Ground-state energy of soft matter on a line with the flat-topped repulsion exp(−(r/1.45)⁸)

Identical classical particles lie on a line at mean density 1, with the pair energy v(r) = exp(−(r/1.45)⁸). They may coincide. Bound e₀, the infimum of the energy per particle e over all periodic configurations, with any cell and any number of particles in it.

Bounds are rounded outwards (lower ones down, upper ones up) after allowing for numerical error, which can move even a round value. Unless stated otherwise, gaps come from the printed bounds, and shares of the gap are rounded so that they add up.

Poisson summation gives, for any smooth and rapidly falling radial h,
e = [ĥ(0) − h(0)]/2 + ½ Σ n (v − h)(r) + ½ Σ m ĥ(k),
where n is the mean number of partners at distance r, m ≥ 0 is the Bragg intensity at |k| > 0 (1 for each reciprocal vector of a lattice), and transforms use exp(−2πik·x). The first term is Cohn and Kumar's bound if h ≤ v and ĥ ≥ 0. Numerically v̂(0) = 2.731, and v̂ dips to −0.48 at k = 0.51, so h = v isn't allowed. The evenly spaced crystal has its first Bragg shell at 1.000, and putting that at the dip would take (1.000/0.51) = 2.0 particles per site.

The best trial crystal from a wider scan, and four of its rivals, with each pair on a site costing v(0) = 1. Both v and e use the unrounded r, and e covers all shells, with the tail bounded.
crystal | per site | first three r (n) on other sites | v(r) | e, at most
evenly spaced | 2 | 2 (4), 4 (4), 6 (4) | 2.04×10⁻⁶, <10⁻¹², <10⁻¹² | 0.5001
evenly spaced | 1 | 1 (2), 2 (2), 3 (2) | 0.950, 2.04×10⁻⁶, <10⁻¹² | 0.951
evenly spaced | 3 | 3 (6), 6 (6), 9 (6) | <10⁻¹², <10⁻¹², <10⁻¹² | 1.001
evenly spaced | 4 | 4 (8), 8 (8), 12 (8) | <10⁻¹², <10⁻¹², <10⁻¹² | 1.51
evenly spaced | 5 | 5 (10), 10 (10), 15 (10) | <10⁻¹², <10⁻¹², <10⁻¹² | 2.01
Thick alternating slabs of two crystals do better: evenly spaced with 2 per site (volume 0.89 per particle, e ≤ 0.5116) and evenly spaced with 1 per site (volume 1.68 per particle, e ≤ 0.0389). The lever rule gives them 68/79 and 11/79 of the particles, so e₀ ≤ 0.4458.

A certificate of degree 3. With x = 0.3πr² and y = πk²/0.3, the transform takes x, x², x³ times e⁻ˣ to 0.5 − y, 0.75 − 3y + y², 1.875 − 11.25y + 7.5y² − y³ times 0.3^(−1/2) e⁻ʸ. So
h = (0.999 + 0.104x + 0.0962x² − 0.0796x³) e⁻ˣ has
ĥ = 0.3^(−1/2) (0.9739 + 0.5029y − 0.5008y² + 0.0796y³) e⁻ʸ.
Interval arithmetic proves h ≤ v and ĥ ≥ 0. It's nearly tight at r = 0 (v = 1.000, h = 0.9990), r = 1.73 (v = 0.01647, h = 0.01616) and k = 0.58 (ĥ = 0.00057). With ĥ(0) = 1.7781 it gives e₀ ≥ 0.389.

Higher degrees, verified in the same way, with the best of five widths. Gaps are relative to the upper bound. The shells (uncertified) are the first with a weight over 0.001 in the relaxed optimum, the cheapest n, m ≥ 0 that obey Poisson's formula to that degree. No configuration need have them.
degree | x/πr² | r (n) | k (m) | lower bound | gap | seconds (for that width)
3 | 0.3 | 0 (0.73), 1.732 (3.5) | 0.581 (2.03) | 0.3909 | 12% | 0.04
7 | 0.3 | 0 (0.73), 1.733 (3.47), 3.466 (3.47) | 0.577 (2), 1.154 (2) | 0.3934 | 12% | 0.06
15 | 0.15 | 0 (0.73), 1.733 (3.47), 3.467 (3.47) | 0.577 (2), 1.154 (2) | 0.3934 | 12% | 0.09
Degrees 27 and 41 gave no better verified bound. So 0.3934 ≤ e₀ ≤ 0.4458.

The gap, from unrounded values, shell by shell in the best trial state (within a slab, m is multiplied by its density):
crystal, per site | shell | n or m | share of gap
evenly spaced, 2 | r = 0 | 1 | under 0.1%
evenly spaced, 2 | r = 1.78 | 4 | 9.1%
evenly spaced, 2 | k = 0.562 | 2.25 | 0.4%
evenly spaced, 2 | k = 1.124 | 2.25 | 0.1%
evenly spaced, 1 | r = 1.68 | 2 | 1.5%
evenly spaced, 1 | r = 3.36 | 2 | 0.2%
evenly spaced, 1 | k = 0.595 | 1.19 | under 0.1%
evenly spaced, 1 | k = 1.19 | 1.19 | under 0.1%
The density difference between the slabs, which is intensity near k = 0, supplies 85.6%. Farther shells supply 3.1%.

The last h also proves e₀ ≥ 0.8934ρ − 0.5 at every density ρ. If no two particles are closer than r₀, h ≤ v is only needed beyond it, and degree 41 gives e ≥ 0.4040 for r₀ = 0.1, e ≥ 0.4334 for r₀ = 0.2 and e ≥ 0.4826 for r₀ = 0.3. So no configuration that keeps all particles 0.3 apart can reach e₀.

The relaxed optimum ignores that particles are indivisible. Its shells, unrounded, give the count X in a random interval of length 1.7 the variance 0.057, but an integer with that mean has at least 0.21. Averaging (X − 1)(X − 2) ≥ 0 gives Yamada's condition Σ n γ(r) ≥ 1.4, where γ is the overlap of two such windows, which ends at r = 1.7. So h + λγ ≤ v adds 0.7λ to the bound. With λ ≈ 0.48 and a new h of degree 15, 0.4152 ≤ e₀ ≤ 0.4458, which closes 42% of the gap. The first shells move to r (n) = 0 (0.82), 1.824 (3.65), 3.647 (3.65), 5.471 (3.65).